Lower bounds from smaller clusters, for a negative biexciton with hole mass 1 and electron masses 10, 10 and 1

Five point charges move in continuous three-dimensional space, with H = Σ pᵢ²/2mᵢ + Σᵢ<ⱼ qᵢqⱼ/rᵢⱼ and ħ = 1. Particles 1 to 5 have charges −1, −1, +1, +1, −1 and masses 10, 10, 1, 1, 1. E is the bottom of the spectrum, at zero total momentum, with identical particles symmetric in space. Labels such as 13 name groups of particles. Bound E by splitting H.

Bounds are rounded outwards (lower ones down, upper ones up). Gaps, and percentages of them, come from the printed numbers.

If H is split into pieces, E is at least the sum of their ground energies. An attraction −g/r with kinetic energy νk²/2, where the momentum k is conjugate to the separation, has the ground energy −g²/(2ν). An isolated pair has ν = 1/mᵢ + 1/mⱼ:
attracting pairs | g | ν | energy alone
13, 14, 23, 24 | 1 | 1.1 | −5/11
35, 45 | 1 | 2 | −0.25

Drop the repulsions (12, 15, 25, 34) and divide each particle's kinetic energy equally among its attractions. Rounded down, the pairs get ν₁₃ = ν₁₄ = ν₂₃ = ν₂₄ = 0.3833; ν₃₅ = ν₄₅ = 5/6, so E ≥ −½[4 × 1/0.3833 + 2 × 1/(5/6)] ≥ −6.4179. Better, particle 1 gives 0.5 to 13 and 0.5 to 14; 2 gives 0.5 to 23 and 0.5 to 24; 3 gives 0.48 to 13, 0.48 to 23 and 0.04 to 35; 4 gives 0.48 to 14, 0.48 to 24 and 0.04 to 45; 5 gives 0.5 to 35 and 0.5 to 45. Then ν₁₃ = ν₁₄ = ν₂₃ = ν₂₄ = 0.53; ν₃₅ = ν₄₅ = 0.54, and E ≥ −½[4 × 1/0.53 + 2 × 1/0.54] ≥ −5.6255.

At zero total momentum p₁ can be eliminated, and any combination Σcₙpₙ with cⱼ − cᵢ = 1 (and c₁ = 0) is conjugate to the separation of i and j. A semidefinite program picks
k₁₃ = 0.278p₂ + p₃ + 0.178p₄ + 0.321p₅, ν₁₃ = 0.645
k₁₄ = 0.278p₂ + 0.178p₃ + p₄ + 0.321p₅, ν₁₄ = 0.645
k₂₃ = −0.278p₂ + 0.722p₃ − 0.1p₄ + 0.043p₅, ν₂₃ = 0.645
k₂₄ = −0.278p₂ − 0.1p₃ + 0.722p₄ + 0.043p₅, ν₂₄ = 0.645
k₃₅ = −0.297p₃ + 0.062p₄ + 0.703p₅, ν₃₅ = 0.975
k₄₅ = 0.062p₃ − 0.297p₄ + 0.703p₅, ν₄₅ = 0.975
To three decimals, Σνk² is 0.199p₂² + 1.098p₃² + 1.098p₄² + 1.099p₅² + 0.199p₂·p₃ + 0.199p₂·p₄ + 0.199p₂·p₅ + 0.201p₃·p₄ + 0.2p₃·p₅ + 0.2p₄·p₅, and twice the kinetic energy is 0.2p₂² + 1.1p₃² + 1.1p₄² + 1.1p₅² + 0.2p₂·p₃ + 0.2p₂·p₄ + 0.2p₂·p₅ + 0.2p₃·p₄ + 0.2p₃·p₅ + 0.2p₄·p₅. Unrounded, the latter minus the former is positive semidefinite. So E ≥ −½[4 × 1/0.645 + 2 × 1/0.975] ≥ −4.1265.

A triple can also keep part of a repulsion. Each takes a positive part of the kinetic form, which fixes its three ν (rounded here, with their shares of the isolated values; the rest of each is spent in triples that lack that pair). Its energy is at least inf (hφ)/φ for its Hamiltonian h and any φ > 0 (Barta). Here log φ is a polynomial of 255 terms in compactified distances, and Bernstein expansions verify the infimum. With optimized shares:
134 (and likewise 234): potential −0.34/r₁₃ − 0.34/r₁₄ + 0.41/r₃₄, with ν₁₃ = 0.2636 (24%), ν₁₄ = 0.2636 (24%), ν₃₄ = 0.0037 (0.19%). Its pair 13 alone would have −0.2193, and the triple is above −0.22048.
123 (and likewise 124): potential −0.41/r₁₃ − 0.41/r₂₃ + 0.5/r₁₂, with ν₁₃ = 0.4022 (37%), ν₂₃ = 0.4022 (37%), ν₁₂ = 0.0003 (0.15%). Its pair 13 alone would have −0.2090, and the triple is above −0.21117.
135 (and likewise 145, 235, 245): potential −0.25/r₁₃ − 0.43/r₃₅ + 0.5/r₁₅, with ν₁₃ = 0.2196 (20%), ν₃₅ = 0.6498 (32%), ν₁₅ = 0.1139 (10%). Its pair 13 alone would have −0.1423, and the triple is above −0.14302.
345: potential −0.14/r₃₅ − 0.14/r₄₅ + 0.18/r₃₄, with ν₃₅ = 0.2443 (12%), ν₄₅ = 0.2443 (12%), ν₃₄ < 0.0001. Its pair 35 alone would have −0.04011, and the triple is above −0.04019.
So E ≥ −2 × 0.22048 − 2 × 0.21117 − 4 × 0.14302 − 0.04019 ≥ −1.4756.

From above, the separately calculated fragments 1234 + 5 give E ≤ −0.9798, which 300 correlated Gaussians don't improve. Relative to that energy:
pieces | E ≥ | gap | seconds
pairs, equal shares | −6.4179 | 555% | –
pairs, tuned shares | −5.6255 | 474% | –
pairs, mixed momenta | −4.1265 | 321% | 0.02
triples | −1.4756 | 51% | 71
Thus −1.4756 ≤ E ≤ −0.9798, from the row for triples. Triples close 84% of the gap that pairs leave.

The rest is uncertified. The triples' own trial energies add up to −1.4667, so up to about 1.8% of their gap comes from bounding them, and the rest from the splitting. With the repulsions dropped, the best triples would give about −3.94. The last column is the loss, relative to |E|, of the best splitting without that triple and its copies.
triple | loss without it
134 (×2) | 25%
123 (×2) | 59%
135 (×4) | 59%
345 | 1.3%